Diffusion coefficient of a generalized exclusion process with up to 3 particles a site

Each site of an infinite chain holds 0 to 3 particles. Strings of adjacent sites change at these rates:
10 ⇌ 01: 4 both ways
11 ⇌ 02: 1 both ways
12 ⇌ 03: 1 both ways
20 ⇌ 11: 1 both ways
21 ⇌ 12: 2 both ways
22 ⇌ 13: 3 both ways
30 ⇌ 21: 1 both ways
31 ⇌ 22: 3 both ways
32 ⇌ 23: 3 both ways
In equilibrium the sites are independent, and 0, 1, 2, 3 have probabilities 8/15, 4/15, 2/15, 1/15. Particles are conserved, so there is no gap: if nothing else is conserved, hydrodynamics predicts that a wave of small wave number k relaxes at the rate Dk². Bound the Green–Kubo coefficient D.

Bounds are rounded outwards (lower ones down, upper ones up). Percentages come from the printed bounds, and the one after “at least” is rounded down.

The density is 11/15, and the particle number's variance per site is χ = 194/225. By the Varadhan–Spohn formula, Dχ is the infimum of ΣPc(d + δG)². The sum is over the forward moves, of probability P, rate c and particle displacement d, and δG is the change in any weighted count G of local patterns. G = 0 gives Dχ ≤ (32/225)(4) + (16/225) + (8/225) + (16/225) + (8/225)(2) + (4/225)(3) + (8/225) + (4/225)(3) + (2/225)(3) = 74/75, so D ≤ 111/97.

Upper bounds. Let N count a pattern, with * for any site. Scaling one count optimally removes b²/A, where b = ΣPc·d·δG and A = ΣPc·δG². For G = N(13) − N(31), the flux Pc, in units of 1/50625, splits by (d, δG) as (1, −2): 112, (1, −1): 2416, (1, 0): 39390, (1, 1): 7904, (1, 2): 128. The distinct gains from a pattern of up to 2 sites that contains no 0, alone or less its mirror image:
G | b | A | D ≤
N(12) | 88/1125 | 0.2476 | 1.116
N(13) | 184/3375 | 0.1429 | 1.121
N(23) | 56/3375 | 872/16875 | 1.139
N(12) − N(21) | 176/1125 | 0.4832 | 1.086
N(13) − N(31) | 368/3375 | 752/3375 | 1.083
N(23) − N(32) | 112/3375 | 0.1362 | 1.135
Together, N(13) − N(31), N(12) − N(21) and N(23) − N(32) have A = [[11280,−3408,−3408], [−3408,24464,3280], [−3408,3280,6896]]/50625 and b = (368/3375, 176/1125, 112/3375). The weights −A⁻¹b = (−0.730, −0.368, −0.430) remove b·A⁻¹b, and give D ≤ 0.9687.

Lower bounds. Take other reversible rates a, of either sign, on the same moves, such that forward minus backward rates in a window equal h(window less its last site) − h(window less its first). Then ΣPa·δG = 0 for every G, and Cauchy–Schwarz gives Dχ ≥ (ΣPad)²/Σ(Pa²/c).
With each rule padded to 2 sites, take a = 6 for 10→01, 3 for 11→02, 5 for 12→03, 3 for 20→11, 2 for 21→12, −1 for 22→13, 5 for 30→21, −1 for 31→22, 2 for 32→23. Then h = 6[1] + 3[2] + 5[3], where brackets test a pattern. So Dχ ≥ (76/45)²/(2992/675), and D ≥ 0.7463.

Optimizing over all patterns, or all such rates, within a window:
sites | independent choices of a | D ≥ | D ≤ | seconds
2 | 3 | 0.7467 | 0.9687 | 0.01
3 | 3 | 0.7467 | 0.9408 | 0.09
4 | 24 | 0.8947 | 0.9350 | 1
5 | 78 | 0.9015 | – | 2

So 0.9015 ≤ D ≤ 0.9350, a width of 3.6% of the upper bound. The uncorrelated estimate G = 0 is too high by at least 22%. With the same rates at other densities (a on 4 sites, G on 3):
density | bound from G = 0 | D ≥ | D ≤
363/6175 | 3.290 | 3.276 | 3.280
51/259 | 2.279 | 2.193 | 2.212
129/65 | 1.071 | 0.9088 | 0.9340
2547/935 | 1.879 | 1.847 | 1.855